Random isotopes in a harmonic pyrochlore lattice: the zero-point energy

Atoms of mass 1 on an infinite pyrochlore lattice move in three dimensions. A spring along the unit vector d costs ½K(d·(x_i − x_j))², with K = 1 to first neighbours (3 springs per atom). Independently, with probability 2/3, each atom has its mass multiplied by 3.
Bound the quantum ground-state energy per atom, e, with ħ = 1.

Bounds and ranges, including those in percent, are rounded outwards (lower ends down, upper ends up). Gaps and other percentages come from the printed bounds.

Let ξ = 1 or 1/3 be the factor on an atom's inverse mass, so that ξ_k = ⟨ξᵏ⟩ = 5/9, 11/27, 29/81, 83/243, 245/729. With D the force-constant matrix in mass-weighted coordinates, e = ½ tr √D per atom. This is 1.8028 to 1.8214 if every ξ = 1, and 1.0408 to 1.0516 if every ξ = 1/3. It is jointly concave in the ξ's and, as a trace norm, jointly convex in their square roots. By Jensen's inequality, the uniform crystal with ξ = 5/9 gives e ≤ 1.358, and that with ξ = 0.5158 ≤ ⟨√ξ⟩² gives e ≥ 1.294. The latter is also the energy of two pure domains, up to rounding.

At most μ₀ = 3 modes per atom can have ω > 0. The moments μ_k = tr Dᵏ per atom are sums over closed walks on the atoms. Staying has the matrix weight Σ K ddᵀ/m, and stepping along a spring −K ddᵀ/m. Using one atom j times brings a factor ξ_j:
μ₁ = 6ξ₁ = 10/3
μ₂ = 18ξ₂ + 6ξ₁² = 248/27
μ₃ = 66ξ₃ + 54ξ₁ξ₂ + (3/2)ξ₁³ = 17549/486
μ₄ = 258ξ₄ + 264ξ₁ξ₃ + 114ξ₂² + 54ξ₁²ξ₂ + ¾ξ₁⁴ = 1455817/8748
μ₅ = 1026ξ₅ + 1290ξ₁ξ₄ + 1080ξ₂ξ₃ + (795/2)ξ₁²ξ₃ + 375ξ₁ξ₂² + (165/4)ξ₁³ξ₂ ≈ 828.5183

Now 2e sums ω over the modes, and μ_k sums ω²ᵏ. By Hölder's inequality, e ≤ ½√(μ₀μ₁) ≤ 1.582 and e ≥ ½√(μ₁³/μ₂) ≥ 1.004. Polynomials that are nonnegative for ω ≥ 0 and have no odd power beyond ω, summed over the modes, do better:
(ω − 1)²(ω − 2)²(ω² + 6ω + 11) = ω⁶ − 12ω⁴ + 75ω² − 108ω + 44 ≥ 0, so 216e ≤ 44μ₀ + 75μ₁ − 12μ₂ + μ₃, or e ≤ 1.426.
ω(ω − 1.5)²(ω − 2)²(244ω³ + 1708ω² + 4309ω + 4116) = 244ω⁸ − 3194ω⁶ + 16155.25ω⁴ − 47655ω² + 37044ω ≥ 0, so 74088e ≥ 47655μ₁ − 16155.25μ₂ + 3194μ₃ − 244μ₄, or e ≥ 1.149.

Such polynomials with n double roots need the moments up to μ_2n, and the best roots are Gauss nodes. The moments are exact, from an expansion in the fluctuations of ξ with the listed number of terms.
n | μ_2n/μ_(2n−1) | terms | e ≥ | e ≤ | gap/upper bound | seconds from n − 1 to n
2 | 4.61 | 2652 | 1.184 | 1.402 | 16% | 0.006
3 | 5.20 | 22044 | 1.231 | 1.356 | 9.2% | 0.03
4 | 5.48 | 172452 | 1.262 | 1.337 | 5.6% | 0.3
5 | 5.67 | 1317900 | 1.276 | 1.329 | 4.0% | 3
The moments haven't caught up with the lower bound from uniform crystals, and 1.294 ≤ e ≤ 1.329.

The random mixture lies at most 2.7% above two pure domains. At other probabilities, with n = 4 or the domains for the lower bound:
probability | μ₁ | μ₂ | e ≥ | e ≤ | excess over domains
0.1 | 5.6 | 1622/75 | 1.726 (domains) | 1.768 | at most 2.4%
0.25 | 5 | 109/6 | 1.612 (domains) | 1.656 | at most 2.8%
0.5 | 4 | 38/3 | 1.421 (domains) | 1.466 | at most 3.2%
0.75 | 3 | 7.5 | 1.231 (domains) | 1.272 | at most 3.4%
0.9 | 2.4 | 4.56 | 1.117 (domains) | 1.154 | at most 3.4%